Stretching zero-point energy of fluoro(ethyl)silane

Consider the 7 bonds to hydrogen of fluoro(ethyl)silane (SMILES CC[SiH2]F), with the dihedral F–Si–C–C near 60°, leaving out all other motion: 1 is Si–H (1.490 Å, a = 1.47 Å⁻¹); 2 is Si–H (1.491 Å, a = 1.47 Å⁻¹); 3 is C–H (1.107 Å, a = 1.95 Å⁻¹); 4 is C–H (1.105 Å, a = 1.95 Å⁻¹); 5 is C–H (1.102 Å, a = 1.95 Å⁻¹); 6 is C–H (1.102 Å, a = 1.94 Å⁻¹); 7 is C–H (1.103 Å, a = 1.94 Å⁻¹). With Δrᵢ a bond's extension and aᵢ its Morse parameter, let xᵢ = aᵢΔrᵢ ∈ ℝ, pᵢ = −i∂/∂xᵢ and yᵢ = 1 − exp(−xᵢ). Wilson's kinetic matrix and B3LYP/def2-SVP force constants, rounded and without couplings under 0.4%, give symmetric matrices g and f. In cm⁻¹, H = p·gp + y·fy, with

p·gp = 37.4(p₁² + p₂²) + 68.9(p₃² + p₄² + p₅²) + 68.2(p₆² + p₇²) − 0.9p₁p₂ − 2.9p₃p₄ − 3.2(p₅p₆ + p₅p₇) − 3.1p₆p₇,
y·fy = 33500y₁² + 33400y₂² + 33700y₃² + 34000y₄² + 34700y₅² + 35300y₆² + 35000y₇² + 700y₁y₂ + 380y₃y₄ + 400y₅y₆ + 420y₅y₇ + 360y₆y₇.

Bound its lowest eigenvalue E. All claims are about this model, not about experiment.

Bounds, including any figure marked "at least", are rounded outwards (lower ones down, upper ones up); within lower bounds, ε and d·η/2 are rounded up, and the bonds' energies down. The percentages below come from the printed numbers.

Uncoupled, each bond would be a Morse oscillator with energy √(gᵢᵢfᵢᵢ) − gᵢᵢ/4, in all 1109.9802 + 1108.3083 + 1506.5630 + 1513.3305 + 1529.0059 + 1534.5492 + 1527.9419 = 9829.6790. Since |2gᵢⱼpᵢpⱼ| ≤ ε(gᵢᵢpᵢ² + gⱼⱼpⱼ²) for ε = |gᵢⱼ|/√(gᵢᵢgⱼⱼ), and likewise for f, paying for the cross terms leaves the shares (0.987, 0.987, 0.978, 0.978, 0.952, 0.953, 0.953) of the gᵢᵢ and (0.989, 0.989, 0.994, 0.994, 0.987, 0.988, 0.987) of the fᵢᵢ. So E ≥ 1096.66 + 1095.01 + 1485.55 + 1492.23 + 1482.42 + 1489.33 + 1482.16 = 9623.36, and with one quantum in bond 2 the next level is at least 11758.03.

Completing a square with any vector field F(x) gives p·gp ≥ div F − F·g⁻¹F. Take F = N(y − η) for a matrix N with diagonal d, so that div F = Σdᵢ(1 − yᵢ), and put η = f⁻¹d/2. What remains is a quadratic form, and

E ≥ tr N − d·η/2 whenever f − Nᵀg⁻¹N ⪰ 0.

For N = diag(1118.3, 1116.7, 1511.8, 1518.6, 1518.5, 1523.6, 1517.3) that matrix has the pivots 56.8, 5.15, 513, 4.61, 1200, 917, 6.67, and E ≥ 9824.8 − 101.15. The choice N = √(gf) makes the matrix vanish. Its trace is half the sum of the harmonic frequencies 2234.4, 2239.3, 3029.6, 3039.3, 3078.6, 3117.6, 3126.7, which before their rounding is at least 9932.771. It has d = (1119.26, 1117.59, 1523.65, 1530.42, 1545.90, 1551.28, 1544.67) and η = (0.0165, 0.0166, 0.0225, 0.0224, 0.0220, 0.0217, 0.0218), whose unrounded values give d·η/2 ≤ 103.489.

From above, take the product of exp(−bᵢ(1 − mᵢ)xᵢ + bᵢyᵢ), with b = (29.93, 29.88, 22.12, 22.21, 22.44, 22.75, 22.65) and means ⟨y⟩ = m = (0.0165, 0.0166, 0.0225, 0.0224, 0.022, 0.0217, 0.0218). Its energy is 4863.34 (kinetic) + 4863.86 (variances) + 103.44 (m·fm). Ritz's method multiplies it by polynomials in y. Each distance below is to the best opposite bound, 9829.293116 or 9829.293118, relative to the anharmonic correction 103.489.

method | bound | distance | time
N diagonal | ≥ 9723.65 | 102% | 50 ms
N on bonds that meet (17 entries) | ≥ 9829.282 | 0.011% | 30 ms
N full (49 entries) | ≥ 9829.282 | 0.011% | 8 ms
degree 0 (1 function) | ≤ 9830.7 | 1.4% | 50 ms
degree 2 (36 functions) | ≤ 9829.314 | 0.020% | 60 ms
degree 4 (330 functions) | ≤ 9829.293149 | 3.2×10⁻⁵% | 60 ms
degree 6 (1716 functions) | ≤ 9829.293118 | 1.9×10⁻⁶% | 100 ms

Temple's inequality, with the variance 0.001947 at degree 6 and the next level's bound 11758.03, gives E ≥ 9829.293116. That beats the full N. So 9829.293116 ≤ E ≤ 9829.293118 for fluoro(ethyl)silane, and the uncoupled value is too high by at least 0.38.

Forcing some entries of N to zero, and maximizing its trace again, shows what the 5 kinds of pair with the largest |NᵢⱼNⱼᵢ| are worth; the loss is the fall in the lower bound. Couplings are relative to the geometric mean of the diagonal, and the correlation of the y's is the Ritz state's.

pairs | bonds | in g | in f | correlation | loss
(5,6) | C–H, C–H | −0.023 | 0.006 | −0.014 | 27
(6,7) | C–H, C–H | −0.023 | 0.005 | −0.014 | 27
(5,7) | C–H, C–H | −0.023 | 0.006 | −0.015 | 26
(3,4) | C–H, C–H | −0.021 | 0.006 | −0.013 | 23
(1,2) | Si–H, Si–H | −0.012 | 0.010 | −0.011 | 1.7

For other masses, recalculate the full N, and the Ritz value at degree 6 with b and m adapted to the new g. A deuteron on bond 1 makes g₁₁ = 19.34 and 9519.298 ≤ E ≤ 9519.309. A deuteron on bond 2 makes g₂₂ = 19.34 and 9519.767 ≤ E ≤ 9519.778. A deuteron on bond 3 makes g₃₃ = 37.12 and 9431.737 ≤ E ≤ 9431.748. A deuteron on bond 4 makes g₄₄ = 37.12 and 9429.937 ≤ E ≤ 9429.948. A deuteron on bond 5 makes g₅₅ = 37.12 and 9425.548 ≤ E ≤ 9425.560. A deuteron on bond 6 makes g₆₆ = 36.75 and 9424.164 ≤ E ≤ 9424.176. A deuteron on bond 7 makes g₇₇ = 36.75 and 9425.919 ≤ E ≤ 9425.931. In this model deuterium therefore prefers bond 6 (C–H), by at least 1.3 cm⁻¹.

Gaps and ratios use the printed bounds unless stated. Intermediate decimals and uncertified values are each rounded from full precision. The final lower bound is from Temple's inequality.